Bounds on ground-state correlations in the two-orbital Kanamori model on the diamond lattice at n = 2

Spin-½ electrons move on an infinite three-dimensional lattice with sites A and B in each cell. Each site i also has a second orbital, labelled i′. Each cell's bonds, with the far end's cell offset in brackets, are A–B, B–A(1,0,0), B–A(0,1,0), B–A(0,0,1). Each site has four bonds.

  H = Σ_bonds [−t T_ij − t′ T_i′j′] + Σ_sites [(U/2) q_i² + (U₂/2) q_i′² + ε′ q_i′ + U′ q_i q_i′ − J_H(2 S_i·S_i′ + (1/2) q_i q_i′ − P_ii′)],

with T_ij = Σ_σ (c†_iσ c_jσ + h.c.), q_i = n_i − 1, S_i the spin at i and P_ij = c†_i↑ c†_i↓ c_j↓ c_j↑ + h.c. Here t = 1, t′ = 0.5, U = 8, U₂ = 8, ε′ = 2, U′ = 4 and J_H = 2. There are n = 2 electrons per site, or 4 per cell, and e is the ground-state energy per site. What can be proved about ⟨S(A000)·S(A000′)⟩ and ⟨q(A000) q(A000′)⟩ and about other local means, in any ground state averaged over the translations and point symmetries of H? Sites are named by position, so B100 is site B of cell (1,0,0).

Bounds and proved ranges are rounded outwards (lower ends down, upper ends up), and a tiny safety margin can shift even round values. Percentages and ratios come from the printed numbers.

Averaging also over spin rotations changes none of the means bounded here. The state's expectation values (moments) have the given density, and obey four more kinds of constraint. Minimizing and maximizing a mean over all symmetric moments that do so is a semidefinite program, whose dual certifies the range.

Positivity: ⟨O†O⟩ ≥ 0 for every O on one bond, and for all linear combinations of the following. Operators are taken from windows: those of radius 0 and 1, counted in bonds, around the sites A000 B000 hold 2 and 8 sites. The largest supplies c_i; on-site c†cc. That of radius 0 supplies S_i; {n_i, n_i², S_i S_i′, c†_i c_i′}; c_i c_i; c†_i c_j; c_i c_j; q_i c_j; S_i c_j; c†_i c_j c_j. Here a pair i, j is a bond. Adjoints and all spin components are included, and an index may be primed. These involve 936 moments and give e ≥ −1.768.

Energy: a ground state lies below every trial state. Uncorrelated sites, filled at random so as to minimize just the on-site terms, have energy −1. A Hartree–Fock state (local spins up to 0.49 per orbital, hardly any net spin) gives e ≤ −1.485. Separate rods holding 5/8 of the bonds, in matrix-product states of bond dimension 50, give e ≤ −1.338. So the moments' energy is held below −1.485.

Stationarity: ⟨[H, O]⟩ = 0 for every number-conserving O. A search among O of low degree gave 16 independent equations with no new moments, raising the bound to −1.767.

Stability: the state is a ground state of H − μN for some chemical potential μ, so ⟨O†[H − μN, O]⟩ ≥ 0. This is imposed for linear combinations of one-site operators from the window of radius 0. Since μ is unknown, they have to conserve N. For Hermitian O it is the sum rule ⟨[O, [H, O]]⟩ ≥ 0:
  O = q(A000) gives −8⟨P(A000,A000′)⟩ + 4⟨T(A000,B000)⟩ ≥ 0;
  O = q(A000′) gives −8⟨P(A000,A000′)⟩ + 2⟨T(A000′,B000′)⟩ ≥ 0;
  O = q(A000)² gives 4⟨T(A000,B000)⟩ ≥ 0.

The table has the proved ranges as constraints are added, and then as some are weakened again.
constraints | ⟨S(A000)·S(A000′)⟩ | ⟨q(A000) q(A000′)⟩ | seconds
single bonds and energy | −0.333 to 0.249 | −0.538 to 0.225 | 2
positivity and energy | 0.100 to 0.245 | −0.138 to 0.037 | 7
+ stationarity | 0.103 to 0.242 | −0.135 to 0.036 | 8
+ stability | 0.114 to 0.242 | −0.135 to 0.036 | 9
no energy ceiling | −0.089 to 0.250 | −0.462 to 1.000 | 8
no energy ceiling and no stability | −0.713 to 0.250 | −1.000 to 1.000 | 7
For ⟨S(A000)·S(A000′)⟩, stationarity narrows the range by 4.1%, and stability then narrows it by 7.9%. With no ceiling it is 2.6 times as wide, and there stability cuts 65% of the range. For ⟨q(A000) q(A000′)⟩, stationarity narrows the range by 2.3%. With no ceiling it is 8.5 times as wide, and there stability cuts 27% of the range.

With all constraints, the proved ranges are these, beside uncertified values.
mean | bonds apart | proved range | best trial state
⟨q(A000′)⟩ | 0 | −0.144 to 0.050 | 0.000
⟨q(A000)⟩ | 0 | −0.050 to 0.144 | 0.000
⟨q(A000)²⟩ | 0 | 0.019 to 0.273 | 0.072
⟨q(A000′)²⟩ | 0 | 0.000 to 0.206 | 0.020
⟨T(A000,A000′)⟩ | 0 | −0.126 to 0.126 | 0.000
⟨T(A000,B000)⟩ | 1 | 0.215 to 0.788 | 0.374
⟨T(A000′,B000′)⟩ | 1 | −0.001 to 0.645 | 0.199
⟨S(A000)·S(A000′)⟩ | 0 | 0.114 to 0.242 | 0.227
⟨S(A000)·S(B000)⟩ | 1 | −0.543 to 0.058 | −0.227
⟨S(A000′)·S(B000′)⟩ | 1 | −0.631 to 0.179 | −0.244
⟨q(A000) q(A000′)⟩ | 0 | −0.135 to 0.036 | 0.000
⟨q(A000) q(B000)⟩ | 1 | −0.134 to 0.079 | −0.017
⟨q(A000′) q(B000′)⟩ | 1 | −0.104 to 0.087 | −0.005
⟨P(A000,A000′)⟩ | 0 | −0.102 to 0.042 | 0.000
⟨P(A000′,B000′)⟩ | 1 | −0.065 to 0.087 | 0.005
⟨P(A000,B000)⟩ | 1 | −0.054 to 0.109 | 0.017

The sign of the spin correlation is ferromagnetic for ⟨S(A000)·S(A000′)⟩, and left open for ⟨S(A000)·S(B000)⟩ and ⟨S(A000′)·S(B000′)⟩. The energy itself is known to 58% of the 0.485 gained over the uncorrelated sites: −1.767 ≤ e ≤ −1.485.